Saturation field of competing exchange on the breathing kagome lattice, J = (−1, 0.6)

Spins 1/2 sit on the infinite breathing kagome lattice. Its 2D cell has three sites (A1 to A3), and A2(1,−1) is A2 shifted by (1,−1) cells. Each cell's six bonds form two symmetry classes:
class 1, J₁ = −1: A1–A2, A1–A3, A2–A3 (making triangles)
class 2, J₂ = 0.6: A1–A2(1,−1), A1–A3(0,−1), A2–A3(−1,0) (making triangles)
H = Σ J Sᵢ·Sⱼ − h Σ Sᶻᵢ counts each bond once, with ħ = 1. Bound h*, the least h at which the fully polarized state is a ground state.

Bounds are rounded outwards (lower ones down, upper ones up), and a tiny safety margin can shift even round values. Gaps come from the printed bounds.

Let p₁, p₂ average the singlet projector Π = 1/4 − S·S by class, and n average ν = 1/2 − Sᶻ. A cell's energy exceeds the polarized state's by 3p₁ − 1.8 p₂ + 3hn. Since 0 ≤ Πᵢⱼ ≤ νᵢ + νⱼ, and the antiferromagnetic couplings sum to 1.2 at A1, h* ≤ 1.2.

Give a magnon, or one flipped spin, the amplitudes u = 4, 3, 3 on A1, A2, A3, changing sign with each step along the second axis. A bond's Π is then (Δu)²/2, and by class Σ(Δu)² is 2 × 1² = 2 and 2 × 7² = 98. So h* ≥ (−2 + 0.6 × 98)/(2 × 34) = 71/85 > 0.835.

This optimized state lies below the polarized one for h under its entry, by interval arithmetic.
state | h* ≥
one magnon, with Bloch phases (120°, −120°) per cell | 0.899
A search for compact bound states of two, three or four magnons found none that beats one magnon.

Spread the coefficients of 3p₁ − 1.8 p₂ + 3hn over a cluster to make an operator W, perhaps with added terms whose weights cancel over equivalent places. If W ≥ 0, then summing its symmetry copies shows that no state lies below the polarized one, so h* ≤ h. Here is one of 12 clusters tried with tuned weights, the best trade-off of bound and simplicity in its size range:
I, A1 with its four neighbours: A1, A2, A3, A3(0,−1), A2(1,−1)
The table has the best h at which a search by Newton's method certified each, to 0.001, with the number of free weights in brackets.
cluster | sites | equal weights | tuned weights | added pair terms | added three-site terms | gap relative to 0.899 | seconds
I | 5 | 1.501 | 0.901 (4) | 0.901 (8) | 0.901 (10) | 0.22% | 0.3

At h = 0.91, number the sites of I from 1 to 5 and share out these weights evenly:
Π, class 1, total 3: 2 over 1–2, 1–3; 1 over 2–3
Π, class 2, total −1.8: −1.2 over 1–4, 1–5; −0.6 over 4–5
ν, total 2.73: 0.9 over 1; 0 over 2, 3; 1.83 over 4, 5
With 1 to 5 flipped spins, W's lowest levels are 0.0021, 0.056, 0.15, 0.92, 2.7. Interval Cholesky factorization proves W ≥ 0.0020 outside the polarized state, where it vanishes, so h* ≤ 0.91. The table's 0.901 comes from a separate certificate at that h, with the weights tuned to seven decimals.

The best upper bound is the table's entry for I with tuned weights, whose certificate isn't printed. So 0.899 ≤ h* ≤ 0.901. The two sides are only 0.002 apart.